A donor in a square quantum well in a strong magnetic field

A unit charge sits at the origin, and the electron is kept to −1 < z < 1 by hard walls, with no image forces. In effective atomic units the nonrelativistic electron has H = ½(p + A)² − 500 − 1/r, with A = 500(−y, x, 0), so B = 1000, and the lowest Landau level is at 0. In the 3D continuum, enclose E, the second level with L_z = 0.

Bounds, including those on constants and percentages, are rounded outwards (lower ones down, upper ones up), as are the least and greatest depths. Gaps and percentages come from the printed numbers.

Binding is measured from the empty well's second level, ½π² ≈ 4.934802.

The Landau level n costs 1000n. Let Vₙ(z) be the attraction's element between levels 0 and n. A unit charge at the origin has V₀ = √500·g, with ζ = √500·|z| and g = √π exp(ζ²) erfc ζ. That peaks at √(500π) ≤ 39.7, where (Vₙ/V₀)² = 1/4, 9/64 and 25/256 for n = 1, 2, 3, and falls as 1/|z| − 0.001/|z|³. On n ≥ 1, a computed matrix norm gives 1/r ≤ 1.61n√B, so the attraction and E use at most 1.61/√1000 + 4.9349/1000 ≤ 0.056 of those levels' cost. Completing the square on them puts E between the second levels of the 1D wells V₀ and
  W = V₀ + Y/0.944,  Y = Σ Vₙχₙ over all n ≥ 1.
Freezing z gives χₙ = Vₙ/(1000n), and Schur's test allows the smoothed χₙ = (1000n + ½p_z²)⁻¹Vₙ, taken on the whole line. The table's Y is summed from unrounded Vₙ.
z | axial attraction | V₀ | V₁ | V₂ | frozen Y | smoothed Y
0 | ∞ | 39.6 | 19.8 | 15 | 0.69 | 0.35
0.01 | 100 | 31.3 | 12.2 | 7.8 | 0.20 | 0.16
0.02 | 50.0 | 25.5 | 7.86 | 4.2 | 0.075 | 0.076
0.04 | 25.0 | 18.2 | 3.61 | 1.4 | 0.014 | 0.019
0.08 | 12.5 | 11.1 | 1.06 | 0.23 | 0.0011 | 0.0018
0.2 | 5.00 | 4.88 | 0.109 | 0.0068 | 1.2e-5 | 1.4e-5
0.8 | 1.25 | 1.25 | 0.00194 | 8.9e-6 | 3.7e-9 | 3.8e-9

The nodes of u″ = −q²u, q² = 2(depth + ε), count the levels below ε. Take ε = 2 with the frozen W's greatest depth in each step, and ε = 2.73 with V₀'s least. Start from u(0) = 0, by symmetry, and carry q and u′/u unrounded.
z | greatest | q | final u′/u | least | q | final u′/u
0 to 0.07 | 40.4 | 9.21 | 12.2 | 12.3 | 5.48 | 13.6
0.07 to 0.12 | 12.4 | 5.37 | 6.62 | 7.83 | 4.60 | 7.39
0.12 to 0.17 | 7.86 | 4.44 | 4.20 | 5.68 | 4.10 | 4.76
0.17 to 0.22 | 5.7 | 3.92 | 2.82 | 4.45 | 3.79 | 3.25
0.22 to 0.28 | 4.47 | 3.60 | 1.73 | 3.51 | 3.53 | 2.08
0.28 to 0.33 | 3.53 | 3.33 | 1.08 | 3 | 3.39 | 1.36
0.33 to 0.4 | 3.01 | 3.17 | 0.343 | 2.48 | 3.23 | 0.560
0.4 to 0.48 | 2.5 | 3.00 | −0.381 | 2.07 | 3.10 | −0.214
0.48 to 0.56 | 2.08 | 2.86 | −1.08 | 1.77 | 3.00 | −0.965
0.56 to 0.68 | 1.79 | 2.75 | −2.34 | 1.46 | 2.89 | −2.29
0.68 to 1 | 1.48 | 2.64 | −1630 | 0.998 | 2.73 | 3310 (after a node)
With 0 and 1 nodes in z > 0, 2 ≤ E ≤ 2.73.

With fine steps, and χ₁ to χ_N smoothed and used in the trial f(z)(|0⟩ + Σχₙ|n⟩):
N | lower | upper | gap/binding | seconds
0 | 2.43639 | 2.43667 | 0.011% | 0.2
1 | 2.43638 | 2.43665 | 0.011% | 0.2
Relative gaps use the electron's binding energy at the best upper bound, 2.498152. The adiabatic approximation, which keeps V₀ alone, has its level between 2.43645 and 2.43667. So the fine steps account for a gap of at most 0.0089%, and that approximation misses at most 0.012% of the binding.

The adiabatic state has ⟨V₀⟩ ≈ 2.61 and √⟨z²⟩ ≈ 0.505 (uncertified), and rms distance from the axis √(2/1000) ≈ 0.0447.

Varying B:
B | lower | upper
1000 | 2.43638 | 2.43665
3000 | 2.40110 | 2.40133
7000 | 2.38776 | 2.38798
15000 | 2.38130 | 2.38153
30000 | 2.37803 | 2.37826